Randomly cut springs in a harmonic edge-centred triangular lattice: the zero-point energy

Atoms of mass 1 (A) and 2 (B) on the infinite edge-centred triangular lattice (a B site divides each bond of a triangular lattice of A sites) have one displacement x each. An A site (1/4 of all) has 6 neighbours, and a B site has 2 neighbours. A bond costs ½K(x_i − x_j)², with K = 1. Independently, with probability 2/3, each bond is removed.
Bound the quantum ground-state energy per atom, e, with ħ = 1.

Bounds and ranges, including those in percent, are rounded outwards (lower ends down, upper ends up). Gaps and other percentages come from the printed bounds.

Let ξ = 1 or 0 be the factor on a bond's stiffness, so that ξ_k = ⟨ξᵏ⟩ = 1/3 for every k ≥ 1. With D the force-constant matrix in mass-weighted coordinates, e = ½ tr √D per atom. This is 0.651797 to 0.651810 if every ξ = 1, and 0 if every ξ = 0. It is jointly concave in the ξ's and, as a trace norm, jointly convex in their square roots. By Jensen's inequality, the uniform crystal with ξ = 1/3 gives e ≤ 0.377, and that with ξ = 1/9 = ⟨√ξ⟩² gives e ≥ 0.217. The latter is also the energy of two pure domains, up to rounding.

At most μ₀ = 1/2 mode per atom can have ω > 0. The moments μ_k = tr Dᵏ per atom are sums over closed walks on the springs. Staying on one has the weight K(1/m_i + 1/m_j), and stepping to another at the same atom ±K/m. Using one bond j times brings a factor ξ_j:
μ₁ = (9/4)ξ₁ = 3/4
μ₂ = (27/8)ξ₂ + (63/8)ξ₁² = 2
μ₃ = (81/16)ξ₃ + (567/16)ξ₁ξ₂ + 30ξ₁³ = 485/72
μ₄ = (243/32)ξ₄ + (567/8)ξ₁ξ₃ + (1377/32)ξ₂² + (495/2)ξ₁²ξ₂ + 90ξ₁⁴ = 3667/144

Now 2e sums ω over the modes, and μ_k sums ω²ᵏ. By Hölder's inequality, e ≤ ½√(μ₀μ₁) ≤ 0.3062 and e ≥ ½√(μ₁³/μ₂) ≥ 0.2296. Polynomials that are nonnegative for ω ≥ 0 and have no odd power beyond ω, summed over the modes, do better:
(ω − 1)²(ω − 2)²(ω² + 6ω + 11) = ω⁶ − 12ω⁴ + 75ω² − 108ω + 44 ≥ 0, so 216e ≤ 44μ₀ + 75μ₁ − 12μ₂ + μ₃, or e ≤ 0.2824.
ω(ω − 1)²(ω − 2)²(11ω³ + 66ω² + 139ω + 108) = 11ω⁸ − 114ω⁶ + 411ω⁴ − 740ω² + 432ω ≥ 0, so 864e ≥ 740μ₁ − 411μ₂ + 114μ₃ − 11μ₄, or e ≥ 0.2555.

Such polynomials with n double roots need the moments up to μ_2n, and the best roots are Gauss nodes. The moments are exact, from an expansion in the fluctuations of ξ with the listed number of terms.
n | μ_2n/μ_(2n−1) | terms | e ≥ | e ≤ | gap/upper bound | seconds from n − 1 to n
2 | 3.78 | 202 | 0.2576 | 0.2810 | 8.3% | 0.002
3 | 4.34 | 1286 | 0.2684 | 0.2776 | 3.3% | 0.004
4 | 4.77 | 8023 | 0.2722 | 0.2767 | 1.6% | 0.01
5 | 5.12 | 48809 | 0.27360 | 0.27625 | 0.96% | 0.1
6 | 5.41 | 290924 | 0.27424 | 0.27600 | 0.64% | 0.7
7 | 5.64 | 1717692 | 0.27463 | 0.27583 | 0.44% | 6
In all, 0.27463 ≤ e ≤ 0.27583.

The random mixture lies 26.4% to 27.0% above two pure domains. At other probabilities, with n = 6:
probability | μ₁ | μ₂ | e ≥ | e ≤ | excess over domains
0.1 | 2.025 | 9.41625 | 0.6077 | 0.6111 | 3.5% to 4.2%
0.25 | 1.6875 | 6.9609375 | 0.5350 | 0.5432 | 9.4% to 11.2%
0.5 | 1.125 | 3.65625 | 0.3890 | 0.3947 | 19.3% to 21.2%
0.75 | 0.5625 | 1.3359375 | 0.21142 | 0.21213 | 29.7% to 30.2%
0.9 | 0.225 | 0.41625 | 0.088828 | 0.088861 | 36.27% to 36.34%